Building the Kantorovich potential of three electrons on 10 sites of a simple cubic lattice

A finite lattice model has three electrons, at most two per site. The sites are A (3,0,0), B (3,1,0), C (2,1,1), D (3,1,1), E (3,1,2), F (4,1,2), G (0,1,3), H (1,1,3), J (2,1,3), K (4,1,3). The Coulomb pair energy 120/r is rounded to w = 120, 85, 69, 60, 54, 49, 42, 40, 38, 36, 33, 32, 30, 29, 28, 28 at squared distances r² = 1, 2, 3, 4, 5, 6, 8, 9, 10, 11, 13, 14, 16, 17, 18, 19. A pair on one site has w = 180. The mean occupations are ρ = A 0.1, B 0.25, C 0.4, D 0.35, E 0.4, F 0.4, G 0.15, H 0.25, J 0.3, K 0.4. A plan is a mixture of configurations (lists of occupied sites) with these means, and V is the least mean repulsion of any plan. No quantum state with these occupations has less.

The pair energies are
    A   B   C   D   E   F   G   H   J   K
A 180 120  69  85  54  49  28  32  36  36
B     180  85 120  60  54  28  33  38  38
C         180 120  85  54  42  54  60  42
D             180 120  85  33  42  54  54
E                 180 120  38  54  85  85
F                     180  29  38  54 120
G                         180 120  60  30
H                             180 120  40
J                                 180  60
K                                     180

Given any potential u on the sites, call a configuration's repulsion minus its sum of u its net energy. If c is the lowest of the 210 net energies, averaging gives V ≥ c + Σ u_i ρ_i. Start from the Hartree potential Σ_j w_ij ρ_j, rounded: u = A 184, B 218, C 252, D 285, E 295, F 268, G 152, H 200, J 229, K 235. The lowest is DFJ, with c = 193 − 285 − 268 − 229 = −589, so V ≥ −589 + 734.15 = 145.15.

If every lowest configuration has at most k electrons in a set S, but ρ(S) > k, raising u on S by δ gains δ(ρ(S) − k), until a fuller configuration ties. Each step scans many sets for an S with a large gain. It lists the configurations that are lowest, then one that ties with them soonest and its present net energy.
1. S = AEG has ρ = 0.65 but gets none from DFJ. CEK has 1 there, at 212 − 252 − 295 − 235 = −570, so δ = 19. Now u = (203, 218, 252, 285, 314, 268, 171, 200, 229, 235), c = −589, V ≥ 157.5.
2. S = ABCD has ρ = 1.1 but gets 1 from CEK, DFJ. ACE has 2 there, at 208 − 203 − 252 − 314 = −561, so δ = 28. Now u = (231, 246, 280, 313, 314, 268, 171, 200, 229, 235), c = −617, V ≥ 160.3.
3. S = ABCFGHJK has ρ = 2.25 but gets 2 from ACE, CEK, DFJ. CFJ has 3 there, at 168 − 280 − 268 − 229 = −609, so δ = 8. Now u = (239, 254, 288, 313, 314, 276, 179, 208, 237, 243), c = −633, V ≥ 162.3.
4. S = G has ρ = 0.15 but gets none from ACE, CEK, CFJ, DFJ. BEG has 1 there, at 126 − 254 − 314 − 179 = −621, so δ = 12. Now u = (239, 254, 288, 313, 314, 276, 191, 208, 237, 243), c = −633, V ≥ 164.1.
5. S = ABHJK has ρ = 1.3 but gets at most 1 from ACE, BEG, CEK, CFJ, DFG, DFJ. BEH has 2 there, at 147 − 254 − 314 − 208 = −629, so δ = 4. Now u = (243, 258, 288, 313, 314, 276, 191, 212, 241, 247), c = −637, V ≥ 165.3.
6. S = AFGHK has ρ = 1.3 but gets 1 from ACE, BEG, BEH, CEK, CFJ, DFJ. DFH has 2 there, at 165 − 313 − 276 − 212 = −636, so δ = 1. Now u = (244, 258, 288, 313, 314, 277, 192, 213, 241, 248), c = −638, V ≥ 165.6.
7. S = ABFK has ρ = 1.15 but gets 1 from ACE, BEG, BEH, CEK, CFJ, DFH, DFJ, DHK. ACF has 2 there, at 172 − 244 − 288 − 277 = −637, so δ = 1. Now u = (245, 259, 288, 313, 314, 278, 192, 213, 241, 249), c = −639, V ≥ 165.75.

The lowest configurations can now be mixed into ρ, and such a plan attains the bound:
probability | configuration | repulsion | sum of u
0.2 | DHK | 42 + 54 + 40 = 136 | 775
0.15 | BEG | 60 + 28 + 38 = 126 | 765
0.15 | CEK | 85 + 42 + 85 = 212 | 851
0.15 | CFJ | 54 + 60 + 54 = 168 | 807
0.15 | DFJ | 85 + 54 + 54 = 193 | 832
0.1 | ACF | 69 + 49 + 54 = 172 | 811
0.05 | BEH | 60 + 33 + 54 = 147 | 786
0.05 | BEK | 60 + 38 + 85 = 183 | 822
Hence V = 0.2·136 + 0.15·126 + 0.15·212 + 0.15·168 + 0.15·193 + 0.1·172 + 0.05·147 + 0.05·183 = 165.75, which is 201.23 below the mean field, ½Σ_ij w_ij ρ_i ρ_j ≈ 366.98. Relative to that 201.23, the gap was 10% initially, 2.7% after step 2, 0.82% after step 4 and 0.075% after step 6.